Sums of squares for the gap of a qubit chain with a matrix-product ground state

On an infinite chain with the states |0⟩, |1⟩, Ω has amplitudes ⋯A(s₁)A(s₂)⋯, where
A(0) = [[1,1,0], [2,1,0], [0,0,−1]]
A(1) = [[0,0,1], [0,0,1], [−1,2,0]]
In H = Σhᵢ, each h projects 4 adjacent sites on the kernel of their density matrix in Ω. Bound the bulk gap Δ.

All bounds are rounded outwards (lower ones down, upper ones up). The percentage width comes from the printed bounds, as does the percentage after “at least”, which is rounded down.

The entries of A(s₁)A(s₂)A(s₃)A(s₄) give the 4-site states that occur in Ω:
(1,1): 17|0000⟩ − 5|0011⟩ + 2|0101⟩ + 6|0110⟩ − |1001⟩ − 3|1010⟩ + 5|1100⟩ − |1111⟩
(1,2): 12|0000⟩ + 10|0011⟩ − 4|0101⟩ + 2|0110⟩ + 2|1001⟩ − |1010⟩ + 4|1100⟩ + 2|1111⟩
(1,3): 12|0001⟩ − 5|0010⟩ + 2|0100⟩ + 2|0111⟩ − |1000⟩ − |1011⟩ + 4|1101⟩ − |1110⟩
(2,1): 24|0000⟩ − 7|0011⟩ + 3|0101⟩ + 9|0110⟩ − |1001⟩ − 3|1010⟩ + 5|1100⟩ − |1111⟩
(2,2): 17|0000⟩ + 14|0011⟩ − 6|0101⟩ + 3|0110⟩ + 2|1001⟩ − |1010⟩ + 4|1100⟩ + 2|1111⟩
(2,3): 17|0001⟩ − 7|0010⟩ + 3|0100⟩ + 3|0111⟩ − |1000⟩ − |1011⟩ + 4|1101⟩ − |1110⟩
(3,1): |0001⟩ + 3|0010⟩ − 5|0100⟩ + |0111⟩ + 13|1000⟩ − 4|1011⟩ + |1101⟩ + 3|1110⟩
(3,2): −2|0001⟩ + |0010⟩ − 4|0100⟩ − 2|0111⟩ + 9|1000⟩ + 8|1011⟩ − 2|1101⟩ + |1110⟩
(3,3): |0000⟩ + |0011⟩ − 4|0101⟩ + |0110⟩ + 9|1001⟩ − 4|1010⟩ + |1100⟩ + |1111⟩
They span 9 of 16 dimensions. Products of length 4 span all 3×3 matrices and 6 sites have exactly 9 zero-energy states. So on any longer stretch those differ only by their end indices, and Ω is the infinite chain's only one. The range of h, split into the parts P that it does not mix, is the orthogonal complement, spanned by these vectors:
P₁: |0011⟩ + 2|0101⟩ + |1001⟩ − 2|1111⟩; |0011⟩ + 2|0101⟩ − 2|1010⟩ − |1100⟩; 56|0000⟩ − 28|0011⟩ + 8|0101⟩ − 152|0110⟩ + 24|1001⟩ + 10|1010⟩ − 27|1100⟩ + 7|1111⟩
P₂: |0001⟩ + 2|0010⟩ + |0100⟩ − 2|0111⟩; |0010⟩ + 2|0100⟩ + |1000⟩ − 2|1110⟩; 3|0010⟩ + 3|0100⟩ + 3|0111⟩ + 2|1011⟩ + 2|1101⟩ + 3|1110⟩; 2|0001⟩ + 6|0010⟩ − 3|0100⟩ + 5|0111⟩ − 2|1000⟩ + 2|1011⟩ − 2|1110⟩

The transfer map E(X) = ΣA(s)XA(s)ᵀ is [[1,1,1,1,1], [2,1,2,1,1], [2,2,1,1,1], [4,2,2,1,1], [1,−2,−2,4,1]] on X₁₁,X₁₂,X₂₁,X₂₂,X₃₃ and [[−1,−1,−1,2], [−2,−1,−1,2], [−1,2,−1,−1], [−1,2,−2,−1]] on X₁₃,X₂₃,X₃₁,X₃₂. From (x + 1)(x² + 3x − 3)(x² + x + 1)(x⁴ − 6x³ − x² − 5x + 3) = 0 its top eigenvalue is λ = 6.2742, with left eigenvector L = [[1,0.4519,0], [0.4519,0.7413,0], [0,0,0.5015]] and right R = [[1,1.379,0], [1.379,1.918,0], [0,0,0.5981]]. The next in modulus is −3.7913, so the correlation length is 1.99.

One site has density matrix [[0.873,0], [0,0.127]]. A single mode Σₓe^(ikx)(Oₓ − ⟨O⟩)Ω is orthogonal to Ω, so Δ is at most its energy f/S, where f and S are the Fourier sums over all x of ⟨O₀†HOₓ⟩ and of the connected Cₓ = ⟨O₀†Oₓ⟩. Cₓ and S come from unrounded values. Leaving out each O that repeats a bound:
O | ⟨O⟩ | C₀, C₁, C₂ | f | k | S | Δ ≤
|0⟩⟨0| | 0.873 | 0.111, 0.0392, 0.000488 | 0.194 + 0.0978 cos k + 0.0243 cos 2k + 0.00231 cos 3k | π/3 | 0.151 | 1.52
|0⟩⟨1| | 0 | 0.127, −0.0496, 0.0705 | 0.1560 + 0.1023 cos k + 0.08339 cos 2k − 0.04140 cos 3k | π | 0.6102 | 0.293
|1⟩⟨0| | 0 | 0.873, −0.0496, 0.0705 | 1.513 + 0.9681 cos k − 0.1818 cos 2k − 0.1055 cos 3k | π | 1.356 | 0.346
Optimizing a plane wave of one tensor B that replaces the A's on 1, 2, 3, 4, 5, 6 sites (9, 18, 36, 72, 144, 288 parameters, 0.6 s) gives Δ ≤ 0.2377, 0.2355, 0.2352, 0.2352, 0.2352, 0.2352 at k = π.

A short certificate, checked exactly, is M = 0.15{h₁,h₂} + 0.35{h₂,h₃} + 0.35{h₃,h₄} + 0.15{h₄,h₅} + 0.2{h₁,h₃} + 0.56{h₂,h₄} + 0.24{h₃,h₅} + 0.5{h₁,h₄} + 0.5{h₂,h₅} + {h₁,h₅} + ΣᵢΣ_P aᵢ(P) Pᵢ ≥ 0, where h = ΣP:
P | a₁, a₂, a₃, a₄, a₅ | 1 − Σa
P₁ | 0.1, 0.2, 0.2, 0.2, 0.14 | 0.16
P₂ | 0.09, 0.17, 0.3, 0.17, 0.11 | 0.16
The anticommutators have total weight 1 at each distance up to 4, as in H², and farther terms commute and have products ≥ 0. So the translates of M add up to at most H² − 0.16H, and Δ ≥ 0.16.

Lower bounds. Let εₘ be the least nonzero level of m consecutive terms with open ends. Terms more than 3 apart commute, so their products are ≥ 0, and ‖h‖ ≤ 1. Squaring the block and adding its translates, as Knabe did, then gives Δ ≥ (mεₘ − 3²)/(m − 3), which no length below makes positive. More flexibly, a semidefinite program makes Σᵢⱼhᵢhⱼ/(m − |i − j|) − γΣhᵢ/m + Y⊗1 − 1⊗Y ≥ 0 on the block, where Y acts on the excited states of m − 1 terms, within each class of strings that they connect. Over all translates Y cancels and only distant products are missing, so H² ≥ γH and Δ ≥ γ.
m | largest matrix | εₘ ≥ | unknowns in Y | γ | seconds
4 | 64 | 0.2729 | 784 | 0.219 | 0.4
5 | 128 | 0.2986 | 3600 | 0.2339 | 11
6 | 256 | 0.2877 | – | not run | 0.07
7 | 512 | 0.2809 | – | not run | 0.4

What mattered at m = 4. Each version of that inequality is limited by a worst block state (uncertified), whose products at distance 0, 1, … add up to about the best γ, in units of its energy.
version | % of its energy in the leading parts of h | products by distance | γ
Y = 0 | P₂: 60, P₁: 40 | 1.000, 0.124, −1.306, −0.327 | none
full | P₂: 98, P₁: 2 | 1.000, −0.122, −0.845, 0.187 | 0.219
The best trial state puts 2, 98% of its energy in P₁, P₂.

So 0.2339 ≤ Δ ≤ 0.2352, a width of 0.55% of the upper bound. The level ε₇ exceeds Δ by at least 19%. A ring of 14 sites has gap 0.235 (uncertified).